Weighted clusters for the spin-1/2 XXZ model in a field on a five-coordinated tetragonal net, J = (1, 0.5, 1), Δ = 2, h = 3

Spins 1/2 sit on an infinite five-coordinated tetragonal net. Its 3D cell has four sites (A1 to A4), and A4(−1,0,−1) is A4 shifted by (−1,0,−1) cells. Each cell's ten bonds form three symmetry classes:
class 1, J₁ = 1: A1–A2, A1–A3, A2–A4(−1,0,−1), A3–A4 (making chains)
class 2, J₂ = 0.5: A1–A4(−1,0,0), A2–A3(0,1,0) (making dimers)
class 3, J₃ = 1: A1–A4(−1,1,0), A1–A4(0,1,1), A2–A3(1,1,0), A2–A3(0,1,−1) (making chains)
H = Σ J (SˣᵢSˣⱼ + SʸᵢSʸⱼ + Δ SᶻᵢSᶻⱼ) − h Σ Sᶻᵢ counts each bond once, with Δ = 2, h = 3 and ħ = 1. Bound the ground-state energy per site, e.

Bounds are rounded outwards (lower ones down, upper ones up), and a tiny safety margin can shift even round values. Gaps and percentages come from the printed numbers.

Let t₁, t₂, t₃ be the means of ⟨SˣSˣ + SʸSʸ⟩ over each class, z₁, z₂, z₃ those of ⟨SᶻSᶻ⟩ over each class and m that of ⟨Sᶻ⟩ over the sites. Then e = t₁ + 0.25 t₂ + t₃ + 2z₁ + 0.5 z₂ + 2z₃ − 3m. Let each bond take the field (2/3)|J| from each end. One bond splits by its total Sᶻ, with levels −1, 0, −1/6, 7/6 in classes 1 and 3; −0.5, 0, −1/12, 7/12 in class 2. Term by term, e ≥ −2 × 1 − (1/2) × 0.5 = −2.2500.

Any state bounds e from above. These repeat a unit along the given cell vectors, perhaps with commuting or disjoint gates on top, so that interval arithmetic can evaluate them on the infinite lattice.
optimized unit | repeated by | e ≤
16 unentangled spins | (1,2,1) (1,0,1) (1,0,−1) | −1.0006
eight spins with 20 commuting gates exp(−iθSᶻSᶻ), one a bond, in local axes | (1,1,1) (1,0,−1) (0,1,0) | −1.0816
one 16-site cluster | (2,1,2) (1,0,−1) (0,1,0) | −1.0522
one 16-site cluster joined by four 4-site gates | (2,1,2) (1,0,−1) (0,1,0) | −1.0767

For Anderson's cluster bound, spread one cell's total couplings, 4 for t₁, 1 for t₂, 4 for t₃, 8 for z₁, 2 for z₂, 8 for z₃ and −12 for m, over the matching terms in a cluster, to make an operator W. Averaged over its symmetry copies, ⟨W⟩ = 4e in the ground state, so e ≥ λ/4 for its lowest eigenvalue λ. The weights can be tuned, and other terms added with weights that cancel over equivalent places, since neither changes that average. These are six of 50 clusters tried with tuned weights, each the best trade-off of bound and simplicity in its size range, except V, picked as a weaker contrast:
I, A1 with its five neighbours: A1, A4(−1,0,0), A2, A3, A4(−1,1,0), A4(0,1,1)
II, A1 with its five neighbours and two further sites: A1, A4(−1,0,0), A2, A3, A4(−1,1,0), A4(0,1,1), A2(−1,−1,0), A3(−1,0,0)
III, A1 with its five neighbours and four further sites: A1, A4(−1,0,0), A2, A3, A4(−1,1,0), A4(0,1,1), A3(0,1,0), A2(0,0,1), A3(0,1,1), A1(0,1,0)
IV, a pentagon with seven of its 15 neighbours: A1, A2, A3(0,1,0), A2(0,0,1), A4(−1,0,0), A4(0,1,1), A3(0,1,1), A4(−1,1,0), A1(0,1,0), A3, A4(0,1,0), A2(−1,0,0)
V, a hexagon with six of its 18 neighbours: A1, A4(−1,0,0), A1(0,−1,0), A4(0,0,1), A1(1,0,1), A4(0,1,1), A3, A2(0,0,1), A2(0,−1,0), A3(0,1,1), A3(0,0,1), A2(1,0,1)
VI, a class-2 bond with its eight neighbours and four further sites: A1, A4(−1,0,0), A3, A2(0,0,1), A2, A3(−1,0,0), A1(0,−1,0), A4(0,1,1), A4(−1,1,0), A1(−1,−1,−1), A3(0,1,0), A2(−1,−1,0), A2(0,−1,0), A3(0,1,1)

The table has certified lower bounds on e, with the number of free weights in brackets. The gap is from a row's best bound to the best trial state's energy, relative to that energy's magnitude, 1.0816.
cluster | sites | bonds by class | equal weights | tuned weights | added pair terms | added three-site terms | gap | seconds
I | 6 | 2+1+2 | −2.2647 | −1.3325 (9) | none free | none free | 23% | 0.2
II | 8 | 3+2+3 | −1.7654 | −1.2871 (17) | −1.2376 (25) | −1.2240 (45) | 13% | 1
III | 10 | 5+4+3 | −1.7805 | −1.2727 (27) | −1.2373 (55) | −1.2207 (203) | 13% | 29
IV | 12 | 6+4+4 | −1.8109 | −1.2505 (33) | −1.2310 (89) | not run | 14% | 10
V | 12 | 6+4+4 | −1.5130 | −1.3379 (15) | −1.3246 (27) | −1.3192 (51) | 22% | 6
VI | 14 | 6+5+6 | −1.5173 | −1.2443 (18) | −1.2196 (38) | not run | 13% | 30
On VI, tuned weights close 63% of the gap from −1.5173 and added pair terms 5.7%. The 10 sites of III beat the 12 of V by 0.0985.

Number the sites of I from 1 to 6. Each row's terms share its weight evenly.
for | terms | equal weight | mean in a ground state of that W | tuned weight
t₁ | 1–3 | 2 | −0.123 | 2
t₁ | 1–4 | 2 | −0.123 | 2
t₂ | 1–2 | 1 | −0.054 | 1
t₃ | 1–5 | 2 | −0.123 | 2
t₃ | 1–6 | 2 | −0.123 | 2
z₁ | 1–3 | 4 | −0.224 | 4
z₁ | 1–4 | 4 | −0.224 | 4
z₂ | 1–2 | 2 | −0.217 | 2
z₃ | 1–5 | 4 | −0.224 | 4
z₃ | 1–6 | 4 | −0.224 | 4
m | 1 | −2 | −0.432 | −6.491
m | 2 | −2 | 0.497 | 0.244
m | 3 | −2 | 0.484 | −1.439
m | 4 | −2 | 0.484 | −1.438
m | 5 | −2 | 0.484 | −1.438
m | 6 | −2 | 0.484 | −1.438
Equal weights let m be −0.432 on site 1 but 0.497 on the equivalent site 2. Tuning gives these two terms the weights −6.5 and 0.24, and both means become 0.066 in a mixture of the tuned W's lowest states. For total Sᶻ = −3, −2, −1, 0, 1, W's lowest levels are 10.5000, −5.3304, −5.1428, −5.0634, −5.3300, and no other sector goes below the least of them. With these rounded weights, interval Cholesky factorization proves W ≥ −5.3304, so e ≥ −1.3326. The table's −1.3325 comes from a separate certificate, with the weights tuned to seven decimals.

The best lower bound is the table's entry for VI with added pair terms, whose certificate isn't printed. So −1.2196 ≤ e ≤ −1.0816, which is 0.0810 to 0.2190 below the unentangled state's −1.0006. Diagonalizing 16 sites with periods (2,1,1) (1,−1,1) (0,1,1) gives an uncertified −0.9700, which the upper bound rules out for the infinite lattice.
uncertified mean | optimum of cluster VI | best trial state | difference × coefficient in e
t₁ | −0.1894 | −0.0747 | 0.1147
t₂ | −0.0468 | −0.0143 | 0.0081
t₃ | −0.1880 | −0.0764 | 0.1116
z₁ | −0.1296 | −0.2311 | −0.2030
z₂ | −0.0332 | −0.0033 | 0.0150
z₃ | −0.1312 | −0.2315 | −0.2006
m | 0.0975 | 0.0000 | 0.2925
The last column adds up to 0.1383, which differs from cluster VI's gap of 0.1380 owing to rounding.

Retuning cluster IV, without added terms, at other values of h gives these bounds, beside some of its uncertified means:
h | e ≥ | m
0 | −1.1475 | 0.00
1 | −1.1559 | 0.02
2 | −1.1838 | 0.04
4 | −1.3942 | 0.19
5 | −1.6317 | 0.28
7 | −2.3751 | 0.50
Used as a trial state at another h, the original ground state has energy e + (−m)(h − 3), which can't be below that row's bound. Since e ≤ −1.0816, h = 5 gives m ≤ (−1.6317 + 1.0816)/(−2) ≤ 0.276 and h = 0 gives m ≥ (−1.1475 + 1.0816)/3 ≥ −0.022.